Proving the ground-state spin of a seven-site cluster with 11 bonds as a hopping varies

The seven sites have one orbital each, and the 11 bonds are 1–2–3–4–5, 6–7, 1–4, 1–5, 1–6, 2–6, 3–6 and 4–6. The Hamiltonian is H = −t Σ hᵢⱼ + U Σ nᵢ↑nᵢ↓, where hᵢⱼ = Σσ (c†ᵢσ cⱼσ + h.c.) hops along a bond. Here t = 1 and U = 4, so energies are in units of t.

Let H(λ) be this Hamiltonian with the hopping on 2–3 multiplied by λ. E(S) is the finite model's lowest energy with six electrons and total spin S. Which spin is lowest at each point of 0.2 ≤ λ ≤ 2?

Lower bounds are rounded down, intervals where the spin is proved are rounded inwards, and those that contain a crossing outwards. Percentages come from the printed intervals.

Values on a grid prove nothing in between, but each E is a minimum of functions linear in λ, and so is concave. It therefore lies above the chord through any two lower bounds, between their points, and below the straight line ⟨H(λ)⟩ of any one trial state, whose slope is that state's hopping energy on the scaled bonds per unit λ. The lower bounds below come from verified Cholesky factorizations (the numbers of multiplets are 490 for S = 0 and 588 for S = 1; 1.3 s in all), and the lines from the lowest state at each point, rounded upwards.

λ | E(0) ≥ | line above E(0) | E(1) ≥ | line above E(1) | other spins ≥
0.2 | −6.0809 | −6.1743 + 0.4676λ | −6.0461 | −6.0006 − 0.227λ | −5.0762
0.26 | −6.0546 | −6.1611 + 0.4103λ | −6.0604 | −5.9955 − 0.2491λ | −5.0930
0.5 | −5.9883 | −6.0508 + 0.1253λ | −6.1315 | −5.9586 − 0.3456λ | −5.1723
1 | −6.1964 | −5.5169 − 0.6793λ | −6.3640 | −5.7685 − 0.5954λ | −5.4111
1.49 | −6.7243 | −4.5932 − 1.4302λ | −6.7261 | −5.407 − 0.8852λ | −5.7653
1.5 | −6.7386 | −4.5829 − 1.437λ | −6.7350 | −5.3981 − 0.8911λ | −5.7739
2 | −7.5197 | −4.2095 − 1.655λ | −7.2517 | −4.9172 − 1.1671λ | −6.2701

The lines above E(0) from λ = 1.5 and 2 meet at λ ≈ 1.712844, at a height of −7.0443. The nearest rival chord, under E(1), is at −6.9550 there and clears both ends too, so S = 0 on that whole interval. Between λ = 2 and 1.5, the chord under E(1) minus the line −4.2095 − 1.655λ above E(0) goes from 0.2678 to −0.0430, which gives S = 0 from 2 down to 1.570. Between λ = 0.26 and 0.2, the chord under E(0) minus the line −5.9955 − 0.2491λ above E(1) goes from 0.005666 to −0.03558, which gives S = 1 from 0.26 down to 0.2518. The points were chosen one at a time, each near the middle of a long stretch that was still open. Using every interval's chords and the lines from its two ends, they decide this much:

point added | proved | share of the range left open
0.2 and 2 | S = 0 on (0.2, 0.23) and (1.73, 2) | 83%
1 | S = 0 on (0.2, 0.24) and (1.66, 2); S = 1 on (0.63, 1.23) | 46%
1.5 | S = 0 on (0.2, 0.24) and (1.5, 2); S = 1 on (0.63, 1.48) | 23%
0.5 | S = 0 on (0.2, 0.246) and (1.496, 2); S = 1 on (0.266, 1.48) | 2.0%
0.26 | S = 0 on (0.2, 0.25) and (1.496, 2); S = 1 on (0.252, 1.48) | 1.0%
1.49 | S = 0 on (0.2, 0.2507) and (1.4936, 2); S = 1 on (0.2518, 1.493) | 0.094%

The singlet and the triplet cross somewhere in 0.2507 ≤ λ ≤ 0.2518. At λ = 0.26 their lines' slopes are 0.4103 and −0.2491, so raising λ favours the triplet. The triplet and the singlet cross somewhere in 1.4930 ≤ λ ≤ 1.4936. At λ = 1.49 their lines' slopes are −0.8852 and −1.4302, so raising λ favours the singlet.